Proving the ground-state spin of two spin-3/2 ions bridged by a radical ligand as the crystal field varies

The cluster has seven orbitals and seven electrons, with model parameters in eV:
- ions A and B: orbitals d₁, d₂ and d₃ at ε = −7.3; U = 4, J = 0.8
- ligand L: orbital π at ε = −0.5; U = 3
Each atom has Σ εᵢnᵢ + U Σ nᵢ↑nᵢ↓, plus Kanamori's (U − 5J/2)nᵢnⱼ − 2J Sᵢ·Sⱼ + J(c†ᵢ↑c†ᵢ↓cⱼ↓cⱼ↑ + h.c.) for each pair of its orbitals. The hopping −t Σσ (c†ᵢσ cⱼσ + h.c.) has t = 0.5 for A(d₁)–L(π) and B(d₁)–L(π).

Let H(λ) be this Hamiltonian with λ eV added to the levels of A(d₁) and B(d₁). E(S) is the finite model's lowest energy with seven electrons and total spin S. Which spin is lowest at each point of 2 ≤ λ ≤ 4?

Lower bounds are rounded down, intervals where the spin is proved are rounded inwards, and those that contain a crossing outwards. Percentages come from the printed intervals.

Values on a grid prove nothing in between, but each E is a minimum of functions linear in λ, and so is concave. It therefore lies above the chord through any two lower bounds, between their points, and below the straight line ⟨H(λ)⟩ of any one trial state, whose slope is that state's occupation of the raised orbitals. The lower bounds below come from verified Cholesky factorizations (the numbers of multiplets are 392 for S = 3/2 and 48 for S = 5/2; 1.9 s in all), and the lines from the lowest state at each point, rounded upwards.

λ | E(3/2) ≥ | line above E(3/2) | E(5/2) ≥ | line above E(5/2) | other spins ≥
2 | −30.9321 | −34.9455 + 2.0068λ | −30.9689 | −34.9841 + 2.0077λ | −30.8947
3 | −28.9367 | −34.8876 + 1.9837λ | −28.9741 | −34.9187 + 1.9816λ | −28.8987
3.1 | −28.7663 | −32.0418 + 1.0567λ | −28.7761 | −34.9099 + 1.9787λ | −28.7815
3.11 | −28.7558 | −32.0396 + 1.056λ | −28.7563 | −34.909 + 1.9784λ | −28.7709
3.12 | −28.7452 | −32.0374 + 1.0553λ | −28.7365 | −34.9081 + 1.9781λ | −28.7603
3.14 | −28.7241 | −32.033 + 1.0539λ | −28.6970 | −34.9062 + 1.9775λ | −28.7390
3.15 | −28.7184 | −29.1761 + 0.1454λ | −28.6772 | −34.9052 + 1.9772λ | −28.7284
3.2 | −28.7113 | −29.1615 + 0.1408λ | −28.5784 | −34.9004 + 1.9757λ | −28.6910
3.5 | −28.6728 | −29.0819 + 0.117λ | −28.1937 | −31.9205 + 1.0649λ | −28.6555
4 | −28.6219 | −28.9751 + 0.0884λ | −27.6659 | −31.857 + 1.0479λ | −28.6085

The lines above E(5/2) from λ = 2 and 3 meet at λ ≈ 2.50575, at a height of −29.9533. The nearest rival chord, under E(3/2), is at −29.9229 there and clears both ends too, so S = 5/2 on that whole interval. Between λ = 3 and 3.1, the chord under the other spins minus the line −34.9187 + 1.9816λ above E(5/2) goes from 0.0752 to −0.00576, which gives S = 5/2 from 3 up to 3.092. Between λ = 3.2 and 3.15, the chord under the other spins minus the line −29.1615 + 0.1408λ above E(3/2) goes from 0.01994 to −0.01042, which gives S = 3/2 from 3.2 down to 3.168. The points were chosen one at a time, each near the middle of a long stretch that was still open. Using every interval's chords and the lines from its two ends, they decide this much:

point added | proved | share of the range left open
2 and 4 | S = 5/2 on (2, 2.04); S = 3/2 on (3.99, 4) | 98%
3 | S = 5/2 on (2, 3.02); S = 3/2 on (3.94, 4) | 46%
3.5 | S = 5/2 on (2, 3.02); S = 3/2 on (3.46, 4) | 22%
3.2 | S = 5/2 on (2, 3.04); S = 3/2 on (3.18, 4) | 7.0%
3.1 | S = 5/2 on (2, 3.09); S = 3/2 on (3.18, 4) | 4.5%
3.15 | S = 5/2 on (2, 3.09); S = 3/2 on (3.17, 4) | 4.0%
3.12 | S = 5/2 on (2, 3.09); S = 3/2 on (3.17, 4) | 4.0%
3.14 | S = 5/2 on (2, 3.09); S = 3/2 on (3.17, 4) | 4.0%
3.11 | S = 5/2 on (2, 3.09); S = 3/2 on (3.17, 4) | 4.0%

The sextet and the quartet cross somewhere in 3.09 ≤ λ ≤ 3.17. At λ = 3.14 their lines' slopes are 1.9775 and 1.0539, so raising λ favours the quartet.